Positive kernels for the spin-½ chain with XX couplings 4/(r + 1)² and a transverse field

Each site n ∈ ℤ has a spin Sₙ of length ½ (ħ = 1), and

H = Σₙ Σᵣ J(r) (SˣₙSˣₙ₊ᵣ + SʸₙSʸₙ₊ᵣ) + Σₙ [−0.5 Sᶻₙ],

with J(r) = 4/(r + 1)² for every r ≥ 1. Bound the ground-state energy per site, e, with no cut-off on the range.

Bounds are rounded outwards (lower ones down, upper ones up), and each term of a lower bound, such as the self-energy, is rounded down. Gaps and percentages come from the printed numbers.

For a block of ℓ adjacent spins with total spin T, let Q(ℓ) = (Tˣ)² + (Tʸ)² ≥ 0. Summed over positions, it holds each pair at distance r < ℓ with weight 2(ℓ − r), and each [(Sˣₙ)² + (Sʸₙ)²] with weight ℓ. Since J = 1, 4/9, 1/4, 4/25, 1/9, 4/49, … is convex, the numbers a(ℓ) = [J(ℓ − 1) − 2J(ℓ) + J(ℓ + 1)]/2 are positive: a(4) = 37/1800, a(5) ≈ 0.00971, a(6) ≈ 0.00517, a(7) ≈ 0.00301, …. Per site, the sum of a(ℓ)Q(ℓ) over ℓ ≥ 4 is ½G(0) [(Sˣₙ)² + (Sʸₙ)²] + Σᵣ G(r) [SˣₙSˣₙ₊ᵣ + SʸₙSʸₙ₊ᵣ], where G equals J for r ≥ 3 and continues inwards along a straight line, G(2) = 17/50, G(1) = 43/100 and G(0) = 13/25. G is called a positive kernel because this operator is nonnegative. Odd blocks have half-integer spin and Q ≥ 1/2, so it is even at least (1/2)[a(5) + a(7) + …] ≥ 0.0077.

Taking that operator out of H leaves J − G = 57/100 at r = 1 and 47/450 at r = 2, the short-range terms, and the self-energy −(13/50) [(Sˣₙ)² + (Sʸₙ)²] = −13/100. Apart from that constant, this is the sum of the translates of

K = (57/200) (Sˣ₁Sˣ₂ + Sʸ₁Sʸ₂ + Sˣ₂Sˣ₃ + Sʸ₂Sʸ₃) + (47/450) (Sˣ₁Sˣ₃ + Sʸ₁Sʸ₃) − (1/6) (Sᶻ₁ + Sᶻ₂ + Sᶻ₃),

and so at least K's lowest level per site. The sectors of K begin at 0.25 for total Sᶻ = −3/2 (1 state), −0.094 for −½ (3), −0.26043 for ½ (3) and −0.25 for 3/2 (1). So e ≥ −0.2605 − 0.13 + 0.0077 = −0.3828.

A matrix-product state of bond dimension 24, with blocks of over 49 spins bounded piecewise by Cauchy–Schwarz, gives e ≤ −0.295. It has ⟨Q(4)⟩ = 0.85, ⟨Q(5)⟩ = 1.14, ⟨Q(6)⟩ = 1.23, ⟨Q(7)⟩ = 1.49 and ⟨Q(12)⟩ = 2.33. Its Σ a(ℓ)[⟨Q(ℓ)⟩ − min Q(ℓ)] over 4 ≤ ℓ ≤ 49 is 0.0465, which is 53% of the gap from −0.295 down to −0.3828.

Using only blocks with ℓ ≥ 6 gives G(0), …, G(4) ≈ 0.2585, 0.2290, 0.1995, 0.1701, 0.1406, so J − G ≈ 0.7710, 0.2449, 0.0799, 0.0194. Sharing each remaining term unevenly among its copies on five spins gives

K = 0.08 (Sˣ₁Sˣ₂ + Sʸ₁Sʸ₂) + 0.3055 (Sˣ₂Sˣ₃ + Sʸ₂Sʸ₃) + 0.3055 (Sˣ₃Sˣ₄ + Sʸ₃Sʸ₄) + 0.08 (Sˣ₄Sˣ₅ + Sʸ₄Sʸ₅) + 0.04 (Sˣ₁Sˣ₃ + Sʸ₁Sʸ₃) + 0.1649 (Sˣ₂Sˣ₄ + Sʸ₂Sʸ₄) + 0.04 (Sˣ₃Sˣ₅ + Sʸ₃Sʸ₅) + 0.03995 (Sˣ₁Sˣ₄ + Sʸ₁Sʸ₄) + 0.03995 (Sˣ₂Sˣ₅ + Sʸ₂Sʸ₅) + 0.0194 (Sˣ₁Sˣ₅ + Sʸ₁Sʸ₅) − 0.02 Sᶻ₁ − 0.11 Sᶻ₂ − 0.24 Sᶻ₃ − 0.11 Sᶻ₄ − 0.02 Sᶻ₅.

The lowest sectors of K begin at −0.235 for total Sᶻ = −½, −0.266 for ½, −0.2680 for 3/2 and −0.25 for 5/2. So e ≥ −0.2680 − 0.0647 (self-energy) + 0.0028 (odd blocks) − 0.0001 (rounding of the couplings) = −0.33.

Below, couplings that fit in a cluster are bounded by minimizing over density matrices with equal left and right marginals. The longer ones are each set to their least value, −0.5 J(r), or absorbed in a kernel that equals J at those distances. It is the straight line, or an optimized one that may hold any squares of weighted sums of 25 adjacent spins and reweight the odd blocks. A gap is the distance to −0.295 as a fraction of |e| ≈ 0.295.

spins | ΣJ beyond the cluster | bond by bond | gap | straight line | gap | optimized | gap | its time
3 | 1.1 | −0.893 | 203% | −0.373 | 26% | −0.353 | 20% | 0.08 s
4 | 0.89 | −0.788 | 167% | −0.344 | 17% | −0.335 | 14% | 0.09 s
5 | 0.73 | −0.672 | 128% | −0.330 | 12% | −0.321 | 8.8% | 0.1 s
6 | 0.61 | −0.628 | 113% | −0.322 | 9.2% | −0.317 | 7.5% | 0.1 s
7 | 0.53 | −0.570 | 93% | −0.317 | 7.5% | −0.312 | 5.8% | 0.3 s
8 | 0.47 | −0.548 | 86% | −0.313 | 6.1% | −0.310 | 5.1% | 2 s

Altogether −0.310 ≤ e ≤ −0.295. The lower bound comes from the table's optimized entry for eight spins, by a separate certificate that is not printed. On eight spins the optimized kernel leaves a gap of 0.015, 17 times smaller than the 0.253 from bounding far bonds one by one. The kernels there, and the uncertified means of SˣₙSˣₙ₊ᵣ + SʸₙSʸₙ₊ᵣ, are:

r | J | straight-line G | optimized G | mean with the optimized G | in the trial state
0 | – | 0.124 | 0.085 | – | –
1 | 1.0 | 0.115 | 0.074 | −0.274 | −0.266
2 | 0.44 | 0.106 | 0.063 | 0.182 | 0.172
3 | 0.25 | 0.096 | 0.055 | −0.133 | −0.120
4 | 0.16 | 0.087 | 0.050 | 0.131 | 0.104
5 | 0.11 | 0.078 | 0.049 | −0.132 | −0.092
6 | 0.082 | 0.068 | 0.050 | 0.131 | 0.079
7 | 0.063 | 0.059 | 0.053 | −0.168 | −0.073